Lowest level of a polyomino of 15 squares with repulsive walls

· · · A ·
B C D E F
G H I J K
L M N · O

In the union of these 15 unit squares, a particle has the energy ∫|∇ψ|² + ∮αψ², so that ∂ψ/∂n + αψ = 0 on the boundary. Here α = 0.5 on every wall. Bound the lowest eigenvalue λ, in the continuum. Which shared edges matter most to the lower bound?

Bounds are rounded outwards (lower ones down, upper ones up). Gaps and losses come from the printed bounds.

A constant ψ gives λ ≤ (0.5×20)/15 = 2/3. Along a straight run of squares, the energy per unit probability is at least the lowest level of an interval with the same length and end coefficients.

direction | runs | length | α at the ends | level ≥
along x | A, O | 1 | 0.5, 0.5 | 0.9219
along x | BCDEF, GHIJK | 5 | 0.5, 0.5 | 0.1386
along x | LMN | 3 | 0.5, 0.5 | 0.2644
along y | AEJ, BGL, CHM, DIN, FKO | 3 | 0.5, 0.5 | 0.2644

No square's two runs are cheaper than B's, so slicing gives λ ≥ 0.403.

From above, try a piecewise bilinear ψ with these corner values:

 ·  ·  ·  6  7  ·
10 14 15 13 11  7
14 19 20 18 14  9
14 19 20 15 10  8
10 14 14 11  5  5

Summed over A to O, ∫|∇ψ|² = (192 + 244 + 156 + 174 + 154 + 160 + 150 + 6 + 96 + 196 + 120 + 244 + 184 + 250 + 106)/6 = 1216/3 and ∫ψ² = (3174 + 7432 + 10482 + 9888 + 7132 + 3862 + 9876 + 13692 + 12036 + 7408 + 3840 + 7432 + 10192 + 8224 + 1816)/36 = 58243/18. The integral of ψ² is 2430 where α = 0.5. So λ ≤ 29166/58243 ≤ 0.5008.

Hersch's method gives each shared edge its own number p, and adds p∫ψ² over that edge to the energy on one side and −p∫ψ² on the other, which changes nothing in total. Each square then separates into intervals with these Robin coefficients at their ends (α at walls), and λ is at least the lowest square's level. The table gives each interval's two coefficients and its ground state, with rounded constants and coordinates measured within the square, and adds up the exact levels, each rounded down.

square | x ends: ground state | y ends: ground state | level ≥
A | (0.5, 0.5): cos(0.960x − 0.48) | (−0.615, 0.5): cosh(0.662(1−y) + 0.98) | 0.9219 − 0.4389 = 0.4830
B | (0.5, −0.179): cos(0.457x − 0.83) | (−0.128, 0.5): cos(0.523y + 0.24) | 0.2088 + 0.2734 = 0.4822
C | (0.179, 0.025): cos(0.442x − 0.39) | (−0.117, 0.5): cos(0.536y + 0.21) | 0.1950 + 0.2871 = 0.4821
D | (−0.025, 0.201): cos(0.402x + 0.062) | (−0.09, 0.5): cos(0.566y + 0.16) | 0.1614 + 0.3202 = 0.4816
E | (−0.201, 0.291): sin(0.175(1−x) + 0.54) | (−0.047, 0.615): cos(0.672y + 0.070) | 0.0305 + 0.4510 = 0.4815
F | (−0.291, 0.5): sin(0.244(1−x) + 0.45) | (−0.004, 0.5): cos(0.650y + 0.0062) | 0.0593 + 0.4221 = 0.4814
G | (0.5, −0.173): cos(0.465x − 0.82) | (0.143, 0.128): cos(0.515y − 0.27) | 0.2165 + 0.2649 = 0.4814
H | (0.173, 0.053): cos(0.467x − 0.35) | (0.153, 0.117): cos(0.514y − 0.29) | 0.2184 + 0.2637 = 0.4821
I | (−0.053, 0.26): cos(0.425x + 0.12) | (0.223, 0.09): cos(0.549y − 0.39) | 0.1806 + 0.3010 = 0.4816
J | (−0.26, 0.354): sin(0.0436(1−x) + 0.12) | (0.5, 0.047): cos(0.693y − 0.63) | 0.0019 + 0.4800 = 0.4819
K | (−0.354, 0.5): sinh(0.172(1−x) + 0.36) | (0.615, 0.004): cos(0.716y − 0.71) | −0.0296 + 0.5120 = 0.4824
L | (0.5, −0.165): cos(0.476x − 0.81) | (0.5, −0.143): cos(0.505y − 0.78) | 0.2267 + 0.2546 = 0.4813
M | (0.165, 0.081): cos(0.489x − 0.33) | (0.5, −0.153): cos(0.492y − 0.79) | 0.2394 + 0.2420 = 0.4814
N | (−0.081, 0.5): cos(0.575x + 0.14) | (0.5, −0.223): cos(0.389y − 0.91) | 0.3311 + 0.1513 = 0.4824
O | (0.5, 0.5): cos(0.960x − 0.48) | (0.5, −0.615): cosh(0.662y + 0.98) | 0.9219 − 0.4389 = 0.4830

Hence λ ≥ 0.4813, set by L. Subdividing tightens this. Each row below uses the optimal p on its grid for the lower bound, and Rayleigh–Ritz with piecewise biquadratic functions for the upper one. Graded parts grow as 1:3:5:… from both ends.

parts per side | numbers p | functions | lower | upper | gap/upper | time
1 | 20 | 81 | 0.4819 | 0.4843 | 0.50% | 9 ms
2 equal | 100 | 281 | 0.4828 | 0.4840 | 0.25% | 20 ms
4 graded | 440 | 1041 | 0.48350 | 0.48381 | 0.064% | 50 ms
8 graded | 1840 | 4001 | 0.483698 | 0.483780 | 0.017% | 0.2 s
16 graded | 7520 | 15681 | 0.483754 | 0.483776 | 0.0045% | 0.8 s

The undivided squares give 0.4819 with optimal p. Here one edge at a time is held at p = 0, a plain Neumann cut, and the others are re-optimized.

edge | size of its best p | λ ≥ | loss
A–E | 0.62 | 0.4422 | 0.0397
K–O | 0.62 | 0.4579 | 0.0240
I–J | 0.26 | 0.4694 | 0.0125
J–K | 0.35 | 0.4703 | 0.0116
I–N | 0.22 | 0.4726 | 0.0093
E–F | 0.29 | 0.4742 | 0.0077
D–E | 0.20 | 0.4755 | 0.0064
B–C | 0.18 | 0.4766 | 0.0053
G–H | 0.17 | 0.4771 | 0.0048
L–M | 0.17 | 0.4775 | 0.0044
H–M | 0.15 | 0.4779 | 0.0040
G–L | 0.14 | 0.4787 | 0.0032
B–G | 0.13 | 0.4792 | 0.0027
C–H | 0.12 | 0.4795 | 0.0024

No other edge costs more than the last row.